Bound states of a waveguide junction with four leads

· · · · ↑ · · ·
· · · · A B · ·
· C D · E F G ·
· H I J K L M N
← O · P Q · · ↓
· · · ↓ · · · ·

The lettered columns are 2, 2, 1, 1, 2, 2 and 1 wide, and the rows, from the top, 2, 1, 3 and 2 high. Each arrow continues its row or column to infinity. With hard walls, bound the eigenvalues λₙ of −∇² below the continuum.

Bounds are rounded outwards (lower ones down, upper ones up). Gaps and binding energies come from the printed numbers.

The leads are 1 and 2 wide, so the continuum's edge is π²/4 = 2.467401. Cutting off the leads and separating these pieces, with Neumann conditions on all sides that aren't entirely wall, can only lower any level that lies below the edge:

piece | size | hard on | levels/π²
AE | 1×3 | left | too high: (1/2)² + 0 = 1/4
BFL, CHO | 2×6 | bottom, top | 0 + (1/6)² = 1/36; 0 + (1/3)² = 1/9; too high: 0 + (1/2)² = 1/4
DI, GM | 2×4 | bottom, top | 0 + (1/4)² = 1/16; too high: 0 + (1/2)² = 1/4
JK | 2×3 | no side | 0 + 0 = 0; 0 + (1/3)² = 1/9; too high: (1/2)² + 0 = 1/4
N | 1×3 | right, top | too high: (1/2)² + (1/6)² = 5/18
PQ | 2×2 | left, right | too high: (1/2)² + 0 = 1/4

With eight values below 1/4, at most eight levels lie there. Hard walls around ABEF (3×3, with 2/9) and HIJKLMN (11×3, with 130/1089, 157/1089, 202/1089 and 265/1089) prove at least five.

Cut each lead off. A hard wall at the cut raises the levels. A Robin wall with the coefficient κ = √(t − ε), where t is that lead's threshold, can only lower any level that lies below the energy ε. With ε at the edge, finite elements (Lehmann–Goerisch from below, Ritz from above) bracket the count:

lead kept, in widths | Robin levels ≥ | hard levels ≤ | count | time
0 | 0.7063, 0.9665, 1.378, 1.629, 1.989, 2.199, 2.651 | 0.7071, 0.9716, 1.388, 1.642, 2.141, 2.514 | 5 to 6 | 0.8 s
1/2 | 0.7064, 0.9692, 1.382, 1.632, 2.086, 2.248, 2.647 | 0.7066, 0.9696, 1.383, 1.634, 2.117, 2.367, 2.681 | 6 | 0.9 s
3/2 | 0.7064, 0.9693, 1.382, 1.633, 2.101, 2.279, 2.613 | 0.7066, 0.9695, 1.383, 1.634, 2.105, 2.300, 2.660 | 6 | 0.9 s

Putting ε at each level gives the lower bounds below, and trial tails that decay at the rate κ give the upper ones. Binding is the edge minus the upper bound.

n | widest lead's κ | lower | upper | binding/edge | gap/binding
1 | 1.326 | 0.706484 | 0.706495 | 71.4% | 0.00062%
2 | 1.223 | 0.969403 | 0.969411 | 60.7% | 0.00053%
3 | 1.041 | 1.38255 | 1.38259 | 44.0% | 0.0037%
4 | 0.9132 | 1.63321 | 1.63324 | 33.8% | 0.0036%
5 | 0.6032 | 2.10331 | 2.10340 | 14.8% | 0.025%
6 | 0.4227 | 2.28858 | 2.28864 | 7.24% | 0.034%

So exactly six levels lie below the edge. The maps give the trial probabilities in percent (uncertified), with the sign of ψ, or ± where both signs matter.

n = 1, with under 1% in the leads:
 ·  ·  · <1  2  ·  ·
<1 <1  ·  2 10  2  ·
 1  6  7 14 40 16 <1
<1  · <1 <1  ·  ·  ·

n = 2, with under 1% in the leads:
  ·   ·   ·  <1  −1   ·   ·
 +2  +3   ·  <1  −2  −1   ·
+24 +45  +7  +1  −6  −7  <1
 +1   ·  <1  <1   ·   ·   ·

n = 3, with under 1% in the leads:
  ·   ·   ·  <1  <1   ·   ·
 +1  +1   ·  −1  ±1  +2   ·
+13  ±7 −12 −17  ±8 +31  +3
 +1   ·  −1  −1   ·   ·   ·

n = 4, with under 1% in the leads:
  ·   ·   ·  +5 +22   ·   ·
 <1  <1   ·  +4 +20  <1   ·
 +5  ±3  −8  ±6  ±8 −15  −2
 <1   ·  −1  −1   ·   ·   ·

n = 5, with 3% in the leads:
  ·   ·   ·  −2  −9   ·   ·
 <1  −1   ·  −1  −3  −1   ·
+18 −14  −5  +3 +19  −8  −2
+11   ·  <1  <1   ·   ·   ·

n = 6, with 17% in the leads:
  ·   ·   ·  +1  +4   ·   ·
 −2  −2   ·  <1  +1  <1   ·
±16  ±7  +4  ±1  −8  +5  +2
+29   ·  +1  <1   ·   ·   ·